Delsarte–Yudin bounds for 41 particles on the sphere S¹⁹ with the image-screened repulsion 1/r − 1/√(r² + 0.64)

N = 41 classical particles lie on the unit sphere in ℝ²⁰, and r is the chord between two. The energy E sums 1/r − 1/√(r² + 0.64) over all 820 pairs, and E₀ is its minimum.

Bounds are rounded outwards (lower ones down, upper ones up). Gaps come from the printed bounds.

Write 1/r − 1/√(r² + 0.64) as f(t), with t = x·y = 1 − r²/2. The zonal polynomials of S¹⁹ are P₁ = t, P₂ = (20t² − 1)/19, P₃ = (22t³ − 3t)/19, P₄ = (176t⁴ − 44t² + 1)/133, … By the addition theorem, each structure factor S_k = 1 + (2/41) Σ_pairs P_k(t) is a sum of squares. For h = Σ c_k P_k,
E = 840.5 c₀ − 20.5 h(1) + Σ_pairs (f − h) + 20.5 Σ_(k≥1) c_k S_k,
so E₀ ≥ 840.5 c₀ − 20.5 h(1) if h ≤ f and c₁, c₂, … ≥ 0.

Where should h touch f? The uniform moments are ⟨t^j⟩ = 0, 1/20, 0, 3/440, … If S₁ to S_m vanished, a particle's 40 partners would have Σ t^j = 41⟨t^j⟩ − 1 = −1, 21/20, −1, −317/440, … up to j = m. Rule m, the Gauss or Radau quadrature for these sums, puts w partners at each root t of a polynomial. As f's derivatives are nonnegative, its Hermite interpolant there is an h ≤ f. Each has c_k ≥ 0, and proves E₀ ≥ 20.5 Σ w f. The last column is the rule's own 1 + Σ w P_(m+1)(t), which no real configuration can make negative. All entries are calculated from the unrounded t and w.
m | polynomial | t (w) | f(t) | lower bound | S_(m+1)
1 | 40t + 1 | −1/40 (40) | 0.08872 | 72.75 | −1.1
2 | (t + 1)(780t − 1) | −1 (1.05), 0.001 (38.95) | 0.03576, 0.09180 | 74.0729 | −0.058
3 | 400t² + 380t − 1 | −0.953 (1.16), 0.003 (38.84) | 0.03698, 0.09197 | 74.1083 | 2.2
At m = 4, the rule has a root outside (−1, 1). Rule 3 has S₅ = 0.14, S₆ = 1.7, S₇ = 0.27, S₈ = 1.7, S₉ = 0.39, and nothing negative up to k = 16, so by duality those degrees add nothing.

For an explicit h of degree 3, round the nodes to −0.95, −0.95, 0, 0 (doubled where h is tangent). Calculated unrounded and shown to 7 decimals, f's divided differences are
order 0: 0.0370464, 0.0370464, 0.0916493, 0.0916493
order 1: 0.0264632, 0.0574767, 0.1204256
order 2: 0.0326458, 0.0662619
order 3: 0.0353854
h = 0.0370464 + 0.0264632(t + 0.95) + 0.0326458(t + 0.95)² + 0.0353854(t + 0.95)²t
= 0.0916493 + 0.1204256t + 0.099878t² + 0.0353854t³
= 0.0966432 + 0.1252508 P₁ + 0.0948841 P₂ + 0.0305601 P₃.
Here f − h = (t + 0.95)²t² f⁽⁴⁾(ξ)/24 ≥ 0, h(1) = 0.347338 and E₀ ≥ 74.108.

The best of 1000 numerical descents has, numerically, 2 kinds of site (36 + 5). Its pairs lie at t = −1 (×18), −0.809 (×5), 0 (×792), 0.309 (×5), where f = 0.03576, 0.04112, 0.09165, 0.1474 (at the unrounded t). Its verified energy gives 74.1083 ≤ E₀ ≤ 74.1726. Random positions average 81.578, so the correlation energy (the amount that the upper bound saves) is 7.405. Relative to the correlation energy, the gap is 19% at degree 1, 1.3% at 2 and 0.87% at 3.

Of the remaining gap of 0.0643, Σ (f − h) supplies 64.9% (all shares are uncertified, and from unrounded values). Here the trial's pairs are assigned to the relaxed optimum's nearest shell in t:
r | partners, relaxed | partners, trial | share of gap
1.412 | 38.8 | 38.88 | 61.6%
1.976 | 1.16 | 1.12 | 3.3%
The S_k supply 35.1%. Forbidding P_k at degree 3 adds the last column to the relative gap. A 0 means zero within the solvers' tolerance.
k | c_k | relaxed S_k | trial S_k | share of gap | loss
1 | 0.125 | 0 | 0 | 0% | 373%
2 | 0.0951 | 0 | 0.012 | 35.1% | 18%
3 | 0.0306 | 0 | 0 | 0% | 0.48%

No slack term can exceed the gap, so a ground state has every r ≥ 0.91 (by interval bounds on the last f − h; the trial's least is 1.176) and S₁ ≤ 0.0643/(20.5c₁) ≤ 0.026, or |Σx| ≤ 1.1.